Handy–Bessis bounds for a symmetric top in the potential 12 cos θ + 6 cos²θ, with M = 3 and K = 1

A symmetric top, whose axis is at an angle θ to a field, has H = J² + V with V = 12 cos θ + 6 cos²θ. Energies are in units of the rotational constant B, and leave out the constant (A − B)K². The angular momentum is M = 3 about the field and K = 1 about the axis, and J is not truncated. Bound the lowest level of this sector, E₀.

Bounds, including derived ones, are rounded outwards (lower ones down, upper ones up). Widths and widening factors come from the printed numbers.

Let z = cos θ, with a prime for d/dz. The lowest state has no node, so μₜ = ∫zᵗ Gψ dz, with G = (1 − z) (1 + z)², are the moments of a positive measure. For a test function Gh, (H − E)Gh = GR with
  R = (z² − 1)h″ + (8z − 2)h′ + (6z² + 12z + 12 − E)h.
At E = E₀, ∫GRψ dz = 0. Taking h = zᵗ gives
  6μₜ₊₂ + 12μₜ₊₁ + [(t + 3)(t + 4) − E]μₜ − 2tμₜ₋₁ − t(t − 1)μₜ₋₂ = 0
With μ₀ = 1, in terms of E and μ₁,
  μ₂ = (−12 + E − 12μ₁)/6
  μ₃ = (26 − 2E + 4μ₁ + Eμ₁)/6
  μ₄ = (60 − 18E + E² + 336μ₁ − 24Eμ₁)/36
  μ₅ = (−1284 + 152E − 4E² − 876μ₁ + 10Eμ₁ + E²μ₁)/36
  μ₆ = (12432 − 780E − 26E² + E³ − 8976μ₁ + 1608Eμ₁ − 36E²μ₁)/216

Their Hankel matrix must be positive, also when weighted by 1 − z². For instance,
  μ₂ − μ₁² = (−12 + E − 12μ₁ − 6μ₁²)/6 ≥ 0
  μ₂μ₄ − μ₃² = (−4776 + 900E − 54E² + E³ − 6000μ₁ + 624Eμ₁ − 12E²μ₁ − 4128μ₁² + 240Eμ₁² − 6E²μ₁²)/216 ≥ 0
Where that fails, some h has R > 0, which the integral above forbids at E₀. At E = 13.53,
  h = z² − 2.3z + 1.6
  h′ = 2z − 2.3
  h″ = 2
  R = 6z⁴ − 1.8z³ − 1.53z² + 0.319z + 0.152
R is positive for −1 < z < 1, with minimum 0.015 at z ≈ −0.315. As h > 0 too, the local energy E + R/h exceeds E, and E₀ > 13.53 (Barta).
At E = 14.3,
  h = −z² + 3z − 2.2
  h′ = −2z + 3
  h″ = −2
  R = −6z⁴ + 6z³ + 7.1z² − 5.3z + 1.06
R is positive for −1 < z < 1, with minimum 0.22 at z ≈ 0.304. Here h < 0, so the local energy E + R/h is below E, and E₀ < 14.3.
At E = 13.65,
  h = z⁴ − 0.3z³ − 6.4z² + 14.6z − 9.98
  h′ = 4z³ − 0.9z² − 12.8z + 14.6
  h″ = 12z² − 1.8z − 12.8
  R = 6z⁶ + 10.2z⁵ + 0.35z⁴ − 5.705z³ + 0.48z² + 0.35z + 0.067
R is positive for −1 < z < 1, with minimum 0.042 at z ≈ −0.119. Here h < 0, so the local energy E + R/h is below E, and E₀ < 13.65.
The table has the best bounds found as more moments are used, each with an exactly checked h. Diagonalization guides the search for E. The interval's width is relative to the first excitation energy in this sector, E₁ − E₀ ≈ 9.41.

moments up to | matrix size | E₀ | width | seconds
z² | 2 | [5.9, 30.1] | 2.6 | 0.03
z⁴ | 3 | [13.56, 14.12] | 0.060 | 0.03
z⁶ | 4 | [13.614, 13.642] | 0.0030 | 0.04
z⁸ | 5 | [13.62820, 13.62893] | 7.8×10⁻⁵ | 0.03
z¹⁰ | 6 | [13.6285927, 13.6286015] | 9.4×10⁻⁷ | 0.04
z¹² | 7 | [13.62859657, 13.62859665] | 8.5×10⁻⁹ | 0.05

With moments up to z⁴: leaving out the matrix weighted by 1 − z² widens the interval to [13.56, 16.2], by a factor of 4.7.

Perturbation theory about the free top multiplies its lowest state by 1 + h₁ + h₂ + …, with
  h₁ = (−5z − z²)/3
  h₂ = (827z + 7288z² + 2844z³ + 270z⁴)/5940
Its partial sums, of the terms as rounded, compare with the best bounds on E₀ as follows.

order | energy term | sum | (sum − nearer bound)/(E₁ − E₀)
0 and 1 | 16 | 16.0000 | 0.25
2 | −541/198 ≈ −2.7323 | 13.2677 | −0.038
3 | 4111/46332 ≈ 0.0887 | 13.3564 | −0.029
4 | ≈ 0.3838 | 13.7402 | 0.012
5 | ≈ −0.0261 | 13.7141 | 0.0091
6 | ≈ −0.1339 | 13.5802 | −0.0051

Let E* be the lowest level for M = 4. With test functions (1 − z)^(3/2) (1 + z)^(5/2) h,
  R = (z² − 1)h″ + (10z − 2)h′ + (6z² + 12z + 20 − E)h
  6μₜ₊₂ + 12μₜ₊₁ + [(t + 4)(t + 5) − E]μₜ − 2tμₜ₋₁ − t(t − 1)μₜ₋₂ = 0
  μ₂ = (−20 + E − 12μ₁)/6
  μ₃ = (42 − 2E − 6μ₁ + Eμ₁)/6
  μ₄ = (348 − 38E + E² + 600μ₁ − 24Eμ₁)/36
At E = 21.54,
  h = z² − 2.8z + 2.32
  h′ = 2z − 2.8
  h″ = 2
  R = 6z⁴ − 4.8z³ + 0.78z² + 0.152z + 0.0272
R is positive for −1 < z < 1, with minimum 0.022 at z ≈ −0.0604. Also h > 0, so E* > 21.54.
At E = 22.3,
  h = −z² + 6z − 5
  h′ = −2z + 6
  h″ = −2
  R = −6z⁴ + 24z³ + 22.3z² − 9.8z + 1.5
R is positive for −1 < z < 1, with minimum 0.59 at z ≈ 0.174. Here h < 0, so the local energy E + R/h is below E, and E* < 22.3.
Moments up to z¹² put E* in [21.60801891, 21.60801894], and E* − E₀ in [7.97942226, 7.97942237].